Bounds on the charge gap of a C₁₂H₁₀ hydrocarbon with one square and one hexagon in the Hubbard model

The molecule is C₁₂H₁₀, with the SMILES C=C1C(=C)C2=CC(=C)C(=C)C=C12. Its 12 carbons, numbered in that order, have one π orbital each, and the 13 bonds are 1–2–3–4, 5–6–7–8, 9–10, 11–12, 2–12, 3–5, 5–12, 7–9 and 9–11. The Hamiltonian is H = −Σ tᵢⱼhᵢⱼ + U Σ nᵢ↑nᵢ↓, where hᵢⱼ = Σσ (c†ᵢσ cⱼσ + h.c.) hops along a bond. The hopping tᵢⱼ is 1.1 on 1–2, 3–4, 5–6, 7–8, 9–10 and 11–12, and 0.9 on the other bonds, with U = 1.5.

E(N) is the lowest energy of this finite lattice model with N π electrons and any spin. We bound Δ = E(13) + E(11) − 2E(12), the model's ionization energy less its electron affinity.

Bounds are rounded outwards (lower ones down, upper ones up). Differences and percentages come from the printed numbers.

The Hückel levels are ±2.4265, ±1.8615, ±1.3425, ±0.9616, ±0.8497 and ±0.3576, so 12 free electrons close a shell below a gap of 0.7152. Atom by atom, the frontier orbitals are (0.30, 0.10, −0.10, −0.30, 0.23, 0.35, −0.15, −0.45, 0.15, 0.45, −0.35, −0.23) at −0.3576 and (0.30, −0.10, −0.10, 0.30, −0.23, 0.35, 0.15, −0.45, 0.15, −0.45, 0.35, −0.23) at 0.3576. The graph is bipartite, so particle–hole symmetry gives E(13) = E(11) + 1.5.

energy | N = 11 | N = 12 | N = 13 | second difference
free electrons | −15.2412 | −15.5988 | −15.2412 | 0.7152
least interaction energy | 0 | 0 | 1.5 | 1.5
best determinant found (upper bounds) | −11.513 | −11.098 | −10.013 | 0.670
Lanczos vector (upper bounds) | −11.981 | −11.663 | −10.481 | 0.864

The Lanczos vectors have spins 1/2, 0 and 1/2. To prove Δ > 0, lower bounds on E(11) and E(13) must add up to more than 2×(−11.663) = −23.326. For each N we minimize ⟨H⟩ over moments for which ⟨A†B⟩ is a positive semidefinite matrix and ⟨A†(Σnᵢ − N)⟩ = 0, averaging over the symmetry (1↔4, 2↔3, 5↔12, 6↔11, 7↔9, 8↔10), and verify the dual solution in interval arithmetic. For N = 11 and 13 every multiplet has a member with total Sᶻ = ½, so that is fixed too. Rung 0 draws A and B from 1, cᵢσ, nᵢ, nᵢ↑nᵢ↓, cᵢ↑cᵢ↓ and the spins Sᵢ, and each later rung adds a family, all together with adjoints, spin-rotated images and i ↔ j.

rung | added | most moments | seconds | E(11) ≥ | E(12) ≥ | E(13) ≥ | Δ ≥ | Δ ≤
0 | – | 468 | 1.1 | −15.242 | −15.599 | −13.742 | −5.658 | 8.736
1 | nᵢ↓cᵢ↑ on the 12 atoms | 672 | 1.7 | −12.349 | −11.955 | −10.849 | 0.128 | 1.448
2 | Sᶻᵢcⱼ↑ + S⁻ᵢcⱼ↓ on the 13 bonds | 1524 | 11 | −12.141 | −11.787 | −10.641 | 0.544 | 1.112
3 | Sᶻᵢcₖ↑ + S⁻ᵢcₖ↓ on the 18 pairs i, k two bonds apart | 3704 | 89 | −12.089 | −11.725 | −10.589 | 0.648 | 0.988

Rung 1 is the first to prove Δ > 0. By the last, 12 electrons are favoured over both 11 and 13 for every chemical potential between −11.663 + 12.089 = 0.426 and −10.589 + 11.663 = 1.074. The last brackets on the three energies are 0.108, 0.062 and 0.108 wide, which makes that on Δ 0.340 wide, or 39% of the trial states' |Δ|.

Rung 2 gives these bounds when it is told less about the sector.

rung 2 with | E(11) ≥ | E(12) ≥ | E(13) ≥ | Δ ≥ | Δ ≤
no condition on Sᶻ | −12.211 | −11.787 | −10.711 | 0.404 | 1.112
only ⟨Σnᵢ⟩ = N | −12.211 | −11.787 | −10.711 | 0.404 | 1.112

These are some of the last rung's uncertified moments, with the symmetry-averaged trial states' in brackets.

moment | N = 11 | N = 12 | N = 13
⟨n₁⟩ | 0.918 (0.924) | 1.000 (1.000) | 1.082 (1.076)
⟨n₂⟩ | 0.962 (0.971) | 1.000 (1.000) | 1.038 (1.029)
⟨n₅⟩ | 0.925 (0.922) | 1.000 (1.000) | 1.075 (1.078)
⟨n₆⟩ | 0.897 (0.892) | 1.000 (1.000) | 1.103 (1.108)
⟨n₇⟩ | 0.940 (0.942) | 1.000 (1.000) | 1.060 (1.058)
⟨n₈⟩ | 0.859 (0.849) | 1.000 (1.000) | 1.141 (1.151)
Σ⟨nᵢ↑nᵢ↓⟩ | 1.737 (1.854) | 2.188 (2.254) | 2.737 (2.854)

For other values of U rung 2 gives:

U | E(11) | E(12) | E(13) | Δ ≥ | trial Δ | Δ ≤
1 | [−13.043, −12.960] | [−12.915, −12.850] | [−12.043, −11.960] | 0.614 | 0.780 | 0.910
2 | [−11.352, −11.105] | [−10.785, −10.595] | [−9.352, −9.105] | 0.486 | 0.980 | 1.360
4 | [−9.064, −8.489] | [−7.795, −7.393] | [−5.064, −4.489] | 0.658 | 1.808 | 2.612
8 | [−6.797, −5.916] | [−4.736, −4.281] | [1.203, 2.084] | 2.968 | 4.730 | 5.640
16 | [−5.158, −4.199] | [−2.541, −2.241] | [10.842, 11.801] | 10.166 | 12.084 | 12.684